Exactly solvable pieces for the SU(3) Heisenberg model on the columnar dimer cubic lattice, J = (1, 2/3, 3/4)

SU(3) spins, each with three colours, sit on the infinite columnar dimer cubic lattice. Its 3D cell has two sites (A1, A2), and A2(−1,0,0) is A2 shifted by (−1,0,0) cells. Each cell's six bonds form three symmetry classes:
class 1, J₁ = 1: A1–A2 (making dimers)
class 2, J₂ = 2/3: A1–A2(−1,0,0) (making dimers)
class 3, J₃ = 3/4: A1–A1(0,1,0), A1–A1(0,0,1), A2–A2(0,1,0), A2–A2(0,0,1) (making sheets)
H = Σ J Pᵢⱼ counts each bond once, and Pᵢⱼ swaps two sites' colours. Bound the ground-state energy per site, e.

Decimal bounds are rounded outwards (lower ones down, upper ones up). Gaps and percentages come from the printed numbers.

Let pₖ be the mean of ⟨P⟩ over class k. The classes have 1/2, 1/2 and 2 bonds per site, so e = (1/2)p₁ + (1/3)p₂ + (3/2)p₃. An operator inequality on a small piece, averaged over its symmetry copies, constrains p₁, p₂ and p₃ in any state. Minimizing e under such constraints gives a lower bound. A piece's sites are numbered as listed. The sum C of all swaps within a set equals Σ (column − row) over the boxes of its Young diagram, which has at most three rows, and subsets' diagrams combine by the Littlewood–Richardson rule. Diagrams are given by row lengths, in the order of the C terms.

Single bonds allow −1 ≤ p₁, p₂, p₃ ≤ 1, so e ≥ −7/3, with the optimum p = (−1, −1, −1).

Stars.
(a) On the five-arm star {A1, A2, A1(0,1,0), A1(0,−1,0), A1(0,0,1), A1(0,0,−1)}, P₁₂+P₁₃+P₁₄+P₁₅+P₁₆ = C(1…6) − C(2…6) has minimum −2, at [3,2,1] [3,2] (C = 0, 2) and [4,1,1] [4,1] (C = 3, 5), and next −1, for example at [2³] [2,2,1] (C = −3, −2). Its bonds 1–2 (class 1) and 1–3, 1–4, 1–5, 1–6 (class 3) give p₁ + 4p₃ ≥ −2, which the last optimum's −5 violates.
(b) On the six-arm star {A1, A2, A1(0,1,0), A1(0,−1,0), A1(0,0,1), A1(0,0,−1), A2(−1,0,0)}, P₁₂+P₁₃+P₁₄+P₁₅+P₁₆+P₁₇ = C(1…7) − C(2…7) has minimum −2, at [3,3,1] [3,3] (C = 1, 3), [4,2,1] [4,2] (C = 3, 5) and [5,1,1] [5,1] (C = 7, 9), and next −1. Its bonds 1–2 (class 1), 1–7 (class 2) and 1–3, 1–4, 1–5, 1–6 (class 3) give p₁ + p₂ + 4p₃ ≥ −2, which the last optimum's −6 violates.
By p₁ ≥ −1, (a) and (b), e = (1/8)p₁ + (1/24)(p₁ + 4p₃) + (1/3)(p₁ + p₂ + 4p₃) ≥ −1/8 − 1/12 − 2/3 = −7/8, now at p = (−1, 0, −1/4).

Complete multipartite pieces.
(c) On the square {A1, A2(0,1,0), A2, A1(0,1,0)} (opposite corners first), P₁₃+P₁₄+P₂₃+P₂₄ = C(1…4) − C(3,4) − C(1,2) has minimum −2, at [2,1,1] [2] [1,1] (C = −2, 1, −1) and [2,2] [2] [2] (C = 0, 1, 1), up to swapping like groups of sites, and next 0, for example at [2,1,1] [1,1] [1,1] (C = −2, −1, −1). Its bonds 1–3, 2–4 (class 1) and 1–4, 2–3 (class 3) give 2p₁ + 2p₃ ≥ −2, which the last optimum's −5/2 violates.
By (b) and (c), e = (1/3)(p₁ + p₂ + 4p₃) + (1/12)(2p₁ + 2p₃) ≥ −2/3 − 1/6 = −5/6, now at p = (−2/3, 0, −1/3).

Trial states give upper bounds.
A group of n sites, antisymmetrized in n colours, has P = −1 inside. Between groups of n and m sites with s colours in common, ⟨P⟩ = s/(nm).
Colour {A1, A2} with 1,2 and {A1(0,0,1), A2(0,0,1)} with 1,3, and repeat by (1,0,1), (0,1,1) and (0,1,−1). Then p₁ = −1, p₂ = 1/4 and p₃ = 1/4, so e ≤ −1/24 < −0.0416.
Random colours have e = 7/9, and the trial state gains 59/72 on that.

Each row keeps the pieces above it, except in the last column. Gaps run from the exact fractions above to the −1/24 of the trial state, relative to that gain.
pieces added | inequalities kept for these pieces (the strongest for each left side) | e ≥ | gap | e ≥ from these and single bonds
single bonds | 6 | −2.3334 | 280% | −2.3334
stars | 13 | −0.8750 | 102% | −0.8750
complete multipartite pieces | 3 | −0.8334 | 97% | −1.1667
The last column also rests on:
  4p₃ ≥ −2, from equal weights on the square {A1, A1(0,1,1), A1(0,1,0), A1(0,0,1)} (opposite corners first)
  2p₂ + 2p₃ ≥ −2, from equal weights on the square {A1, A2(−1,1,0), A1(0,1,0), A2(−1,0,0)} (opposite corners first)
  for complete multipartite pieces, e = (1/4)(2p₁ + 2p₃) + (1/6)(4p₃) + (1/6)(2p₂ + 2p₃) ≥ −1/2 − 1/3 − 1/3 = −7/6
Of the inequalities kept in all rows together, eleven aren't printed above, as no bound in the table needs them.

So −0.8334 ≤ e ≤ −0.0416. The trial state leaves slack 9/4 in (b) and 1/2 in (c). Multiplied by 1/3 and 1/12, that is 95% and 5% of the gap of 19/24. With e ≤ −1/24, single bonds and the lettered inequalities force −0.750 ≤ p₃ ≤ 0.528.

With unweighted pieces alone, the bound depends on the number of colours as follows:
colours | inequalities that decide | e ≥
2 | p₁ + p₂ + 2p₃ ≥ −1 (four-arm star); p₁ + 4p₃ ≥ −1 (five-arm star); p₁ + p₂ + 4p₃ ≥ −1 (six-arm star) | −1/2
3 | p₁ + p₂ + 4p₃ ≥ −2 (six-arm star); 2p₁ + 2p₃ ≥ −2 (square) | −5/6
4 | p₁ ≥ −1 (bond); p₁ + 4p₃ ≥ −3 (five-arm star); p₁ + p₂ + 4p₃ ≥ −3 (six-arm star) | −5/4
5 | p₁ ≥ −1 (bond); p₁ + 4p₃ ≥ −4 (five-arm star); p₁ + p₂ + 4p₃ ≥ −4 (six-arm star) | −13/8
6 | p₁ ≥ −1 (bond); p₃ ≥ −1 (bond); p₁ + p₂ + 4p₃ ≥ −5 (six-arm star) | −2
8 | p₁ ≥ −1 (bond); p₂ ≥ −1 (bond); p₃ ≥ −1 (bond) | −7/3